18 + 10 + 2 unequal charges on the sphere S⁵ with the logarithmic repulsion −ln r

30 classical particles lie on the unit sphere in ℝ⁶: 18 of kind A with charge q = 1, 10 of kind B with charge q = 2 and 2 of kind C with charge q = 3. A pair at chord distance r has the energy qq′ times −ln r. Enclose the lowest total energy E₀.

Bounds are rounded outwards (lower ones down, upper ones up). Unless stated otherwise, gaps come from the printed bounds.

With t = x·y = 1 − r²/2, two unit charges have f(t) = −½ ln(2 − 2t). The zonal polynomials of S⁵ are P₁ = t, P₂ = (6t² − 1)/5, P₃ = (8t³ − 3t)/5, P₄ = (80t⁴ − 48t² + 3)/35, … By the addition theorem, Σ_ij z_i z_j P_k(t_ij) ≥ 0 for any weights z.

First take z = q. Then any h = Σ c_k P_k ≤ f with c₁, c₂, … ≥ 0 gives E₀ ≥ [1936c₀ − 76h(1)]/2, as Σq = 44 and Σq² = 76. That is the Delsarte–Yudin problem for M = 484/19 ≈ 25.474 equal particles. If their low multipoles vanished, a particle's partners would have Σ t^j = M⟨t^j⟩ − 1, with the uniform average ⟨t^j⟩, that is −1, 3.2456, −1, 0.5921, … The best h of degree m touches f at the nodes t of their Gauss or Radau rule, with weights w, and proves 38 Σ w f. The table uses the unrounded t and w.
m | t (w) | f(t) | lower bound
1 | −0.041 (24.47) | −0.3666 | −341.0
2 | −1 (3.05), 0.096 (21.42) | −0.6931, −0.2963 | −321.55
3 | −0.509 (9.15), 0.239 (15.33) | −0.5524, −0.2102 | −314.436

A single h touches f at the same t for all pairs, whatever their charges. Instead give pairs of the kinds a and b their own h_ab = c_ab + Σ G_k[a, b] P_k ≤ f. If the matrices G_k are positive semidefinite, each multipole term T_k = ½ Σ_ij q_i q_j G_k[a_i, a_j] P_k(t_ij) is nonnegative, and E is a constant plus Σ_pairs qq′(f − h_ab) + Σ T_k. A certificate of degree 3, checked in interval arithmetic, is
h_AA = −0.30117 + 0.5688 P₁ + 0.2473 P₂ + 0.1136 P₃
h_AB = −0.30231 + 0.558 P₁ + 0.2311 P₂ + 0.0887 P₃
h_AC = −0.30415 + 0.5479 P₁ + 0.2152 P₂ + 0.0727 P₃
h_BB = −0.30425 + 0.5475 P₁ + 0.2161 P₂ + 0.0695 P₃
h_BC = −0.30652 + 0.5376 P₁ + 0.2012 P₂ + 0.0568 P₃
h_CC = −0.3091 + 0.5279 P₁ + 0.1874 P₂ + 0.0466 P₃
The G_k pass an exact positivity test, with determinants 1.1×10⁻⁹, 2.2×10⁻⁹, 1.9×10⁻⁹. The constant is qq′c_ab for each pair, less ½q² Σ_k G_k[a, a] for each particle:
E₀ ≥ 153 × (−0.30117) + 360 × (−0.30231) + 108 × (−0.30415) + 180 × (−0.30425) + 120 × (−0.30652) + 9 × (−0.3091) − 9 × 0.9297 − 20 × 0.8331 − 9 × 0.7619 = −313.97451.

Semidefinite programs give the best certificates. The middle columns are the dual optimum's nearest shell with at least 0.05 partners, as t (partners), and are uncertified.
degree | A around A | A around B | A around C | B around B | B around C | C around C | lower bound | seconds
1 | −0.006 (17) | −0.03 (18) | −0.055 (18) | −0.054 (9) | −0.08 (10) | −0.106 (1) | −340.9 | 0.09
2 | 0.156 (15.06) | 0.114 (15.88) | 0.07 (13.71) | 0.071 (7.55) | 0.025 (10) | −0.022 (1) | −321.35 | 0.1
3 | 0.374 (9.16) | 0.274 (9.58) | 0.168 (17.29) | 0.182 (7.61) | 0.086 (4.81) | −0.001 (1) | −313.956 | 0.2
4 | 0.398 (8.6) | 0.275 (10.89) | 0.203 (8.34) | 0.175 (5.68) | 0.099 (9.46) | 0.027 (1) | −313.736 | 0.3
5 | 0.398 (8.6) | 0.275 (10.89) | 0.203 (8.34) | 0.175 (5.68) | 0.099 (9.46) | 0.027 (1) | −313.736 | 0.3
9 | 0.398 (8.6) | 0.275 (10.89) | 0.203 (8.34) | 0.175 (5.68) | 0.099 (9.46) | 0.027 (1) | −313.736 | 0.6
16 | 0.398 (8.6) | 0.275 (10.89) | 0.203 (8.34) | 0.175 (5.68) | 0.099 (9.46) | 0.027 (1) | −313.736 | 0.9

The best of 800 numerical descents has its nearest pairs in these ranges (up to four in a row).
pairs | t (partners) | energy of all such pairs
A around A | 0.55 to 0.23 (9.56), −0.01 to −0.07 (0.89), −0.13 to −0.52 (6), −0.65 (0.22) | −41.3711
A around B | 0.4 to 0.06 (9.9), −0.09 (0.2), −0.22 (0.1), −0.31 to −0.66 (7.6) | −121.6175
A around C | 0.3 (0.5), 0.23 to 0.16 (6.5), 0.02 (1), −0.45 to −0.54 (5.5) | −45.9075
B around B | 0.23 to 0.11 (5.8), −0.41 (0.4), −0.5 (0.4), −0.57 to −0.64 (2) | −64.9298
B around C | 0.16 to 0.07 (9.5), −0.75 (0.5) | −36.6338
C around C | 0.02 (1) | −3.0148
So −313.736 ≤ E₀ ≤ −313.474. Relative to the correlation energy (the 42.22 saved over random positions), the gap is 2.3% with a single h of degree 3, and with matrices 65% at degree 1, 19% at 2, 1.1% at 3, 0.62% at 4, 0.62% at 5, 0.62% at 9 and 0.62% at 16.

From unrounded values, the last gap comes from f − h on AB pairs (31%), f − h on AA pairs (28%), T₄ (16%), f − h on AC pairs (7%) and other terms, each no larger (18% in all). In the degree-16 certificate, the top eigenvectors of G₁, G₂, …, times the charges, weight a C 2.87, 2.48, 1.67, 0.2 times as much as an A, against the charge ratio 3.